A Schur complement for hard-core bosons on a graph of six sites and ten bonds

The bonds ⟨ij⟩ are 1–2, 1–3, 2–3, 2–4, 2–5, 3–4, 3–5, 3–6, 4–6, 5–6. N bosons, at most one to a site, have H = Σ [V nᵢnⱼ − t(bᵢ†bⱼ + bⱼ†bᵢ)]. Enclose the lowest eigenvalue E₀ for
  (a) N = 4; t = 3 on 1–3, 2–3, 1 on 1–2, 2–4, 2–5, 3–6 and 2 elsewhere; V = 8 on 1–2, 4–6, 5–6, 3 on 3–4, 3–5, 3–6 and 4 elsewhere
  (b) N = 4; t = 1 on 1–2, 1–3, 3–6, 4–6, 5–6 and 3 elsewhere; V = −1 on 4–6, 5–6, 4 on 1–2, 2–4, 2–5, 3–6 and 6 elsewhere

Bounds, including intermediate ones, are rounded outwards (lower ones down, upper ones up). Percentages come from the rounded numbers as printed.

(a) No off-diagonal element is positive, so by Perron–Frobenius some ground state is nonnegative and has every symmetry. Up to the site permutation (4 5), the amplitudes (with their weights) are ψ₁ on 111100 (2), ψ₂ on 111001 (1), ψ₃ on 110110 (1), ψ₄ on 110101 (2), ψ₅ on 101110 (1), ψ₆ on 101101 (2), ψ₇ on 100111 (1), ψ₈ on 011110 (1), ψ₉ on 011101 (2), ψ₁₀ on 010111 (1), ψ₁₁ on 001111 (1). The weight w counts the configurations that share an amplitude. H is symmetric for the squared norm Σ wψ², and ⟨H⟩ = Σ wψ(Hψ)/Σ wψ². On the amplitudes, H acts as
  (Hψ)₁ = 23ψ₁ − 2ψ₂ − 2ψ₃ − ψ₄ − ψ₅
  (Hψ)₂ = −4ψ₁ + 19ψ₂ − 4ψ₄ − 2ψ₆
  (Hψ)₃ = −4ψ₁ + 16ψ₃ − 4ψ₄ − 3ψ₅ − 3ψ₈
  (Hψ)₄ = −ψ₁ − 2ψ₂ − 2ψ₃ + 20ψ₄ − 3ψ₆ − ψ₇ − 3ψ₉
  (Hψ)₅ = −2ψ₁ − 3ψ₃ + 10ψ₅ − 4ψ₆ − ψ₇ − ψ₈
  (Hψ)₆ = −ψ₂ − 3ψ₄ − 2ψ₅ + 18ψ₆ − 2ψ₇ − ψ₉
  (Hψ)₇ = −2ψ₄ − ψ₅ − 4ψ₆ + 16ψ₇ − ψ₁₀ − 3ψ₁₁
  (Hψ)₈ = −3ψ₃ − ψ₅ + 18ψ₈ − 4ψ₉ − ψ₁₀
  (Hψ)₉ = −3ψ₄ − ψ₆ − 2ψ₈ + 22ψ₉ − 2ψ₁₀ − ψ₁₁
  (Hψ)₁₀ = −ψ₇ − ψ₈ − 4ψ₉ + 24ψ₁₀ − 3ψ₁₁
  (Hψ)₁₁ = −3ψ₇ − 2ψ₉ − 3ψ₁₀ + 25ψ₁₁

Single out ψ₅, which has the lowest diagonal entry. Call its index a, and write Hₐₖ for the coefficient of ψₖ in (Hψ)ₐ. The block Q of the other amplitudes has no positive off-diagonal element. So for any positive vector u, it exceeds the diagonal matrix of the ratios dₖ = (Qu)ₖ/uₖ by a sum of squares. Eliminating those amplitudes then proves H ≥ E, if E is below every dₖ and Σₖ HₐₖHₖₐ/(dₖ − E) ≤ Hₐₐ − E. With u = (6, 7, 20, 9, 11, 11, 10, 5, 3, 3) the ratios are 25/2, 51/7, 23/2, 61/9, 137/11, 102/11, 97/10, 43/5, 22/3, 23/3, and E = 6.13 passes:
  2/(25/2 − 6.13) + 9/(23/2 − 6.13) + 8/(137/11 − 6.13) + 1/(102/11 − 6.13) + 1/(97/10 − 6.13) ≤ 3.8532 ≤ 10 − 6.13 = 3.87.

For an upper bound, ψ = (4, 4, 14, 6, 25, 8, 8, 7, 3, 2, 2) has Hψ = (25, 20, 88, 39, 153, 53, 51, 45, 20, 15, 14) and ⟨H⟩ = (200 + 80 + 1232 + 468 + 3825 + 848 + 408 + 315 + 120 + 30 + 28)/(32 + 16 + 196 + 72 + 625 + 128 + 64 + 49 + 18 + 4 + 4) = 3777/604 ≤ 6.2534. Second-order perturbation theory, Hₐₐ − Σₖ HₐₖHₖₐ/(Hₖₖ − Hₐₐ), gives 10 − 2/13 − 3/2 − 1 − 1/6 − 1/8 ≈ 7.054, provably too high.

Hence 6.13 ≤ E₀ ≤ 6.2534, a gap of 3.3% of the trial energy's depth below the best unsymmetrized configuration (at 10). Numerically (uncertified) E₀ ≈ 6.2475, so the lower bound has 95% of the slack.

(b) Now
  (Hψ)₁ = 26ψ₁ − ψ₂ − 3ψ₃ − ψ₄ − 3ψ₅
  (Hψ)₂ = −2ψ₁ + 20ψ₂ − 6ψ₄ − 6ψ₆
  (Hψ)₃ = −6ψ₁ + 12ψ₃ − 2ψ₄ − 3ψ₅ − ψ₈
  (Hψ)₄ = −ψ₁ − 3ψ₂ − ψ₃ + 7ψ₄ − 3ψ₆ − 3ψ₇ − ψ₉
  (Hψ)₅ = −6ψ₁ − 3ψ₃ + 18ψ₅ − 2ψ₆ − ψ₇ − ψ₈
  (Hψ)₆ = −3ψ₂ − 3ψ₄ − ψ₅ + 15ψ₆ − 3ψ₇ − ψ₉
  (Hψ)₇ = −6ψ₄ − ψ₅ − 6ψ₆ − 2ψ₇ − ψ₁₀ − ψ₁₁
  (Hψ)₈ = −ψ₃ − ψ₅ + 26ψ₈ − 2ψ₉ − ψ₁₀
  (Hψ)₉ = −ψ₄ − ψ₆ − ψ₈ + 19ψ₉ − 3ψ₁₀ − 3ψ₁₁
  (Hψ)₁₀ = −ψ₇ − ψ₈ − 6ψ₉ + 6ψ₁₀ − 3ψ₁₁
  (Hψ)₁₁ = −ψ₇ − 6ψ₉ − 3ψ₁₀ + 14ψ₁₁

Single out ψ₇. With u = (1, …, 1) the ratios are 18, 6, 0, −2, 6, 7, 21, 10, −4, 5, and E = −7.21 passes:
  18/(−2 + 7.21) + 1/(6 + 7.21) + 18/(7 + 7.21) + 1/(−4 + 7.21) + 1/(5 + 7.21) ≤ 5.1908 ≤ −2 + 7.21 = 5.21.

With u = (1, 2, 1, 3, 1, 2, 1, 1, 2, 1) the ratios are 15, 4, −4, 2, 4, 13/2, 20, 4, 1, 2, and E = −6.05 passes:
  18/(2 + 6.05) + 1/(4 + 6.05) + 18/(13/2 + 6.05) + 1/(1 + 6.05) + 1/(2 + 6.05) ≤ 4.0359 ≤ −2 + 6.05 = 4.05.

For an upper bound, ψ = (1, 3, 1, 8, 2, 5, 24, 0, 1, 3, 2) has Hψ = (6, −20, −16, −43, −7, −33, −133, −8, −9, −18, −11) and ⟨H⟩ = (12 − 60 − 16 − 688 − 14 − 330 − 3192 − 18 − 54 − 22)/(2 + 9 + 1 + 128 + 4 + 50 + 576 + 2 + 9 + 4) = −4382/785 ≤ −5.5821. Second-order perturbation theory gives −2 − 2 − 1/20 − 18/17 − 1/8 − 1/16 ≈ −5.296, provably too high.

Hence −6.05 ≤ E₀ ≤ −5.5821, a gap of 13% of the trial energy's depth below the best unsymmetrized configuration (at −2). Numerically E₀ ≈ −5.6081, so the lower bound has 94% of the slack.